Anharmonic zero-point energy of singlet ClSnBr

In dimensionless normal coordinates q ∈ ℝ³, without rotational and Coriolis terms, model singlet ClSnBr by H = Σωᵢ(pᵢ² + qᵢ²)/2 + V₃ + V₄ + 0.003Σqᵢ⁶, with pᵢ = −i∂ᵢ. In cm⁻¹, ω₁ = 335 (Sn–Cl stretch), ω₂ = 233 (Sn–Br stretch) and ω₃ = 96 (bend), and

V₃ = −14q₁³ + 3.8q₁²q₂ − 4.9q₁q₂q₃ + 5.3q₁q₃² − 8.3q₂³ − 1.7q₂²q₃ − 2q₃³,
V₄ = 0.81q₁⁴ + 0.017q₁²q₂² − q₁²q₃² + 0.42q₂⁴ − 0.14q₂²q₃² + 0.19q₃⁴.

These are the leading terms, rounded, of a fit to B3LYP/def2-TZVPP gradients, and the sextic wall is added by hand. Bound the lowest eigenvalue E. All claims are about this model, not about experiment.

Bounds, including any figure marked "at least", are rounded outwards (lower ones down, upper ones up), and the threshold for t is rounded up. Widths and percentages come from the printed numbers.

The wall is needed. Without it, the potential along q = t(−1, 0, 2) is 359.5t² − 23.2t³ − 0.15t⁴, negative beyond t = 14.2, so a wave packet moved out there has arbitrarily low energy.

The harmonic ground state has energy 332, plus ¾(0.81 + 0.42 + 0.19) + ¼(0.017 − 1 − 0.14) = 0.78425 from V₄ and 0.016875 from the wall. So E ≤ 332.801125. At second order, V₃'s mean slopes lower this by 18.35²/670 + 10.55²/466 + 3.85²/192 = 0.819, and its three-quantum states by 0.254 (0.146 from q₁³). The result, 331.728, is no bound.

For polynomials Wᵢ(q), ‖(∂ᵢ + Wᵢ)ψ‖² ≥ 0 says that pᵢ² ≥ ∂ᵢWᵢ − Wᵢ². So E ≥ L if the potential plus Σωᵢ(∂ᵢWᵢ − Wᵢ²)/2 − L is a sum of squares. A semidefinite program finds W and a Gram matrix of size 20, which are then made exact and checked. The slack is the distance from L to the best upper bound, 331.7402, relative to the 1.06 by which the harmonic state lies above that.

terms in Wᵢ | coefficients | L | slack | time
linear | 12 | 277.6 | 5110% | 100 ms
linear, and qᵢ², qᵢ³ | 18 | 325.2 | 617% | 90 ms
any quadratic (without qᵢ³) | 30 | 330.3 | 136% | 100 ms
cubic in qᵢ and one other mode | 48 | 330.0 | 164% | 100 ms
any cubic | 60 | 331.705 | 3.3% | 200 ms

Ritz's method gives E ≤ 331.988 with up to 2 quanta (10 states), 331.7406 with up to 4 quanta (35 states) and 331.7402 with up to 6 quanta (84 states). Up to 14 quanta change none of these digits.

The last certificate's largest terms are

W₁ ≈ 1.0001q₁ − 0.0416q₁² − 0.0388 + 0.0099q₃² + 0.0074q₁q₂
W₂ ≈ 1.0002q₂ − 0.0355q₂² − 0.0301 − 0.0075q₁q₃ + 0.0056q₁²
W₃ ≈ 1.0015q₃ − 0.0282 − 0.0206q₃² + 0.0202q₁q₃ − 0.0077q₁q₂

To first order, −14q₁³ calls for 3·(−14)/1005 = −0.042 as the coefficient of q₁² in W₁; the optimum has −0.042. The dual program is a relaxation: it minimizes the energy over moments of q that obey just these inequalities. The next table gives the fall in L when one Wᵢ alone is kept linear, and uncertified moments for linear W / cubic W / the best Ritz state.

mode | loss | ⟨q⟩ | ⟨q²⟩ | ⟨q⁴⟩
1 (335) | 28 | 0.022 / 0.055 / 0.054 | 0.619 / 0.505 / 0.505 | 34.44 / 0.69 / 0.77
2 (233) | 17 | 0.018 / 0.045 / 0.045 | 0.587 / 0.503 / 0.503 | 23.79 / 0.73 / 0.76
3 (96) | 2.4 | 0.011 / 0.040 / 0.040 | 0.561 / 0.502 / 0.502 | 22.29 / 0.75 / 0.76

Of the first row's slack, the second row (one-mode terms) removes 88%, and the fourth (those and pairs of modes) 97%. For this model of singlet ClSnBr, 331.705 ≤ E ≤ 331.7402, a width of 0.011% of E. The harmonic value 332 is too high by at least 0.25, and the second-order one is not excluded. With the wall raised from 0.003, the same methods give [331.740, 331.776] (width 0.036) at 0.009 and [331.818, 331.897] (width 0.079) at 0.03.

Gaps and ratios use the printed bounds unless stated. Intermediate decimals and uncertified values are each rounded from full precision, but the second-order result uses the printed terms. The final lower bound is the row 'any cubic', and needs its whole certificate, not just the terms printed.